C–H stretches of methyl nitrate with 2 quanta

In methyl nitrate (SMILES CO[N+](=O)[O-]), with the dihedral O–N–O–C near 0°, take 3 C–H bonds that share their C atom, and no other motion. With Δrᵢ a bond's extension and Morse parameters a = (1.92, 1.94, 1.94) Å⁻¹, let xᵢ = aᵢΔrᵢ ∈ ℝ, pᵢ = −i∂/∂xᵢ and yᵢ = 1 − exp(−xᵢ). Masses, angles and B3LYP/def2-SVP force constants, rounded, give in cm⁻¹

H = 66.8p₁² + 68.2(p₂² + p₃²) − 3.62(p₁p₂ + p₁p₃) − 3.53p₂p₃ + 37300y₁² + 35700(y₂² + y₃²) + 230(y₁y₂ + y₁y₃) + 350y₂y₃.

With eigenvalues E₀ ≤ E₁ ≤ … counted by multiplicity, enclose the cluster E₄ to E₉, in which the bonds share 2 quanta. All claims are about this model, not about experiment.

Bounds, including derived ones and the highest Ritz value, are rounded outwards (lower ones down, upper ones up), and the fraction paid for each cross term is rounded up. Percentages come from the printed numbers.

Uncoupled, the Morse levels are 3156.986(v + ½) − 66.8(v + ½)² for bond 1 and 3120.731(v + ½) − 68.2(v + ½)² for bonds 2, 3. In products of those states the cluster's diagonal energies are 10562.8 for |200⟩; 10657.9 for |110⟩, |101⟩; 10482.2 for |020⟩, |002⟩; 10619.2 for |011⟩. Moving one quantum gives elements such as ⟨200|H|110⟩ = −47.5, ⟨110|H|101⟩ = −30.6, ⟨110|H|020⟩ = −47.4, ⟨110|H|011⟩ = −34.7 and ⟨020|H|011⟩ = −41.7; for harmonic bonds 1 and 2 with a single quantum it would be −1.81·23.25 + 115/23.25 = −37.1, where 23.25 is the geometric mean of √(37300/66.8) and √(35700/68.2). The eigenvalues of this block are the usual local-mode estimate, and are not bounds.

To count levels, pay for each cross term out of its two squares (2|ab| ≤ a² + b²). That leaves (0.946, 0.947, 0.947) of the pᵢ² terms and (0.992, 0.991, 0.991) of the yᵢ² terms, so H is at least a sum of Morse oscillators with levels 3058.257(v + ½) − 63.1928(v + ½)² for bond 1 and 3023.209(v + ½) − 64.5854(v + ½)² for bonds 2, 3. It gives E₄ ≥ 10163.1, which is 267 too low. But it has just 10 states with at most 2 quanta, and the lowest of the others, |003⟩, proves E₁₀ ≥ 12798.8.

That is 2100 above the highest Ritz value in those 10 products, 10698.95, so Temple's inequality, with that Ritz vector's variance, gives E₉ ≥ 10693.66. For the other levels it would divide by spacings inside the cluster. Lehmann's method needs only the outer gap: if (H − λ)(H − 12798.8) is negative on a j-dimensional space, then E_(10−j) > λ. The table gives the distance between Lehmann's and Ritz's bounds before rounding, for three levels and for the widest in the cluster, which is also given relative to the cluster's spread of 267.

quanta in the basis | functions | E₀ | E₄ | E₉ | widest | widest/spread | time
≤ 2 | 10 | 0.070 | 9.4 | 5.3 | 9.4 | 3.5% | 50 ms
≤ 4 | 35 | 0.00059 | 1.4 | 0.66 | 1.4 | 0.52% | 60 ms
≤ 6 | 84 | 1.0×10⁻⁵ | 0.016 | 0.011 | 0.016 | 0.0060% | 100 ms
≤ 8 | 165 | 5.5×10⁻⁷ | 0.00044 | 0.00028 | 0.00044 | 0.00016% | 500 ms

The best enclosures are 4647.74470 ≤ E₀ ≤ 4647.74471 and the following. The last column is the Ritz state's weight on products with all quanta in one bond, uncertified.

level | enclosure | block's eigenvalue | which is | weight
E₄ | [10430.2542, 10430.2548] | 10433.74 | too high | 0.73
E₅ | [10470.4014, 10470.4019] | 10473.05 | too high | 0.95
E₆ | [10529.3038, 10529.3043] | 10532.17 | too high | 0.84
E₇ | [10628.0901, 10628.0905] | 10630.11 | too high | 0.27
E₈ | [10692.3974, 10692.3978] | 10694.20 | too high | 0.16
E₉ | [10697.0542, 10697.0546] | 10698.94 | too high | 0.05

The same calculation encloses the lower clusters. The lowest 3 levels of a cluster span [121.49, 121.50] with 1 quantum and [99.049, 99.051] with 2. So for these C–H bonds the span provably shrinks from 1 to 2 quanta.

Gaps and ratios use the printed bounds unless stated. Intermediate decimals and uncertified values are each rounded from full precision.